Contact forces on a line: energy bounds for AABBC with masses 2 : 1 : 2

Particles on a continuous line, at zero total momentum, have H = Σpᵢ²/2mᵢ − Σgᵢⱼ δ(xᵢ − xⱼ), with ħ = 1, masses m_A = 2, m_B = 1 and m_C = 2, and couplings g_AA = 0, g_AB = 1, g_AC = 0, g_BB = 0 and g_BC = 4. Like particles are bosons. Bound the bottom E of the spectrum of AABBC, and test its stability.

Bounds given as decimals are rounded outwards (lower ones down, upper ones up), and decimal values of ε down. Percentages come from the printed numbers.

Pairs. If the kinetic energy is shared out as Σaᵢⱼpᵢⱼ², with pᵢⱼ conjugate to xᵢ − xⱼ, each attractive pair contributes at least −g²/4a. With μ the reduced mass, the naive a = 1/(8μ) drops the pairs' overall motion, and Hall and Post's a = (mᵢ + mⱼ)/(2μΣm) does not. Their optimized version also mixes spectators' momenta into each pᵢⱼ (particles are numbered alphabetically). Percentages are gaps to the best upper bound, relative to its size.
The attractive pairs AB and BC get a = (3/16, 3/16) and E ≥ 4 × (−4/3) + 2 × (−64/3) = −48 (243%), or a = (9/32, 9/32) and E ≥ 4 × (−8/9) + 2 × (−128/9) = −32 (129%). With p₁₃ = (p₁ − p₃)/2 − (71/423)p₂ − (55/282)p₄ − (217/846)p₅ and p₃₅ = (p₃ − p₅)/2 − (23/160)(p₁ + p₂) − (49/160)p₄, the shares can be a = (0.2795, 0.6886), rounded down, and E ≥ −15.20 (8.6%).

Orderings. Cut space into the orderings of the particles, and split each contact's g into shares y and y′ for the two orderings that meet there. In one ordering, give the particles numbers u that step up by y from left to right. Completing the squares |∂ᵢΨ + 2mᵢuᵢΨ|², with Σmu shifted to 0, absorbs those shares and leaves the energy ε = −2[Σmu² − (Σmu)²/Σm], so E ≥ min ε. One choice is y = g/2. Another is Barta's, 2mᵢuᵢ = −∂ᵢ ln ψ for ψ = exp(−Σκᵢⱼ|xᵢ − xⱼ|) with κ = μg, and then ε is ψ's local energy. Mirror images are counted together.
Here κ = 0 (AA), 2/3 (AB), 0 (AC), 0 (BB) and 8/3 (BC).
ordering | ε for y = g/2 | 2mu from ψ | its ε
AABBC | −17 | −4/3, −4/3, −4/3, −4/3, 16/3 | −88/9
AABCB | −41 | −4/3, −4/3, −4/3, 0, 4 | −88/9
AACBB | −12 | −4/3, −4/3, −16/3, 4, 4 | −24
ABABC | −111/4 | −4/3, −8/3, 0, −4/3, 16/3 | −12
ABACB | −199/16 | −4/3, −8/3, 0, 0, 4 | −12
ABBAC | −11/4 | −4/3, −8/3, −8/3, 4/3, 16/3 | −136/9
ABBCA | −83/4 | −4/3, −8/3, −8/3, 16/3, 4/3 | −136/9
ABCAB | −367/16 | −4/3, −8/3, 0, 0, 4 | −12
ABCBA | −66 | −4/3, −8/3, 0, 8/3, 4/3 | −8
ACABB | −3/4 | −4/3, −16/3, −4/3, 4, 4 | −24
ACBAB | −26 | −4/3, −16/3, 8/3, 0, 4 | −172/9
BAABC | −79/4 | −4, 0, 0, −4/3, 16/3 | −16
BAACB | −127/16 | −4, 0, 0, 0, 4 | −16
BABAC | −5 | −4, 0, −8/3, 4/3, 16/3 | −172/9
BACAB | −1 | −4, 0, 0, 0, 4 | −16
BBAAC | −3/4 | −4, −4, 4/3, 4/3, 16/3 | −24
Halving is limited by ABCBA, where u = (0, 1/2, 5/2, 9/2, 5) and E ≥ −2[83 − 20²/8] = −66 (372%). Barta's choice is limited by AACBB, and gives E ≥ −24 (72%).

Best shares. Maximizing min ε, with y + y′ ≥ g at each contact, is a convex problem, whose solution is rounded here. The last column compares its multipliers with the orderings' probabilities in the best one-term trial state, each rounded so that they add up to 1.
ordering | y | ε | probability
AABBC | 0, −0.19, 0, 2.3 | −14.27 | 0.069 / 0.079
AABCB | 0, −0.51, 1.48, 1.7 | −14.34 | 0.105 / 0.120
AACBB | 0, −0.63, 2.52, 0 | −14.29 | 0.103 / 0.082
ABABC | −0.57, 1.19, −0.62, 2.13 | −14.26 | 0.055 / 0.057
ABACB | −0.78, 1.51, 0.1, 1.87 | −14.34 | 0.081 / 0.087
ABBAC | −0.52, 0, 1.62, 0.81 | −14.32 | 0.038 / 0.041
ABBCA | −0.5, 0, 2.42, −0.81 | −14.28 | 0.102 / 0.120
ABCAB | −0.9, 1.76, −0.1, 1.84 | −14.31 | 0.088 / 0.091
ABCBA | −0.84, 1.58, 1.58, −0.84 | −14.37 | 0.059 / 0.088
ACABB | −0.61, 0.63, 1.88, 0 | −14.22 | 0.051 / 0.040
ACBAB | −0.75, 2.24, −0.88, 1.5 | −14.33 | 0.077 / 0.062
BAABC | 1.57, 0, −0.5, 2 | −14.22 | 0.040 / 0.030
BAACB | 1.78, 0, 0, 2 | −14.33 | 0.057 / 0.045
BABAC | 1.52, −0.9, 1.5, 0.75 | −14.43 | 0.028 / 0.021
BACAB | 1.9, 0, 0, 1.9 | −14.44 | 0.029 / 0.023
BBAAC | 0, 1.9, 0, 0.61 | −14.27 | 0.018 / 0.014
So E ≥ −14.44, and with six decimals in y, E ≥ −14.31 (2.3%, 0.1 s).

Upper bounds. The state exp(−Σ c × gap between neighbours) is continuous if each rate c depends only on the two groups that the gap separates, and an ordering then has weight Π1/c, as does its mirror image.
Barta's ψ has c = 4/3 (A|ABBC), 4 (B|AABC), 16/3 (C|AABB), 8/3 (AA|BBC), 4 (AB|ABC), 20/3 (AC|ABB), 8 (BB|AAC) and 4 (BC|AAB), and the weighted mean of its ε gives E ≤ −632/47. Rates (2, 3.9, 5.9, 3.4, 4.7, 6.9, 7.2, 4.9) give −13.90, and a sum of six such terms gives −13.99 (9.4 s).

Result. The same method bounds the fragments, whose energies are the break-up thresholds. For the whole cluster, −14.31 ≤ E ≤ −13.99. The thresholds obey E(ABBC) ≥ −12.60, E(BBC) + E(AA) ≥ −10.99, E(AABC) ≥ −6.50 and E(ABC) + E(AB) ≥ −6.23, and the rest are no lower than the last, so AABBC is stable by at least 1.3.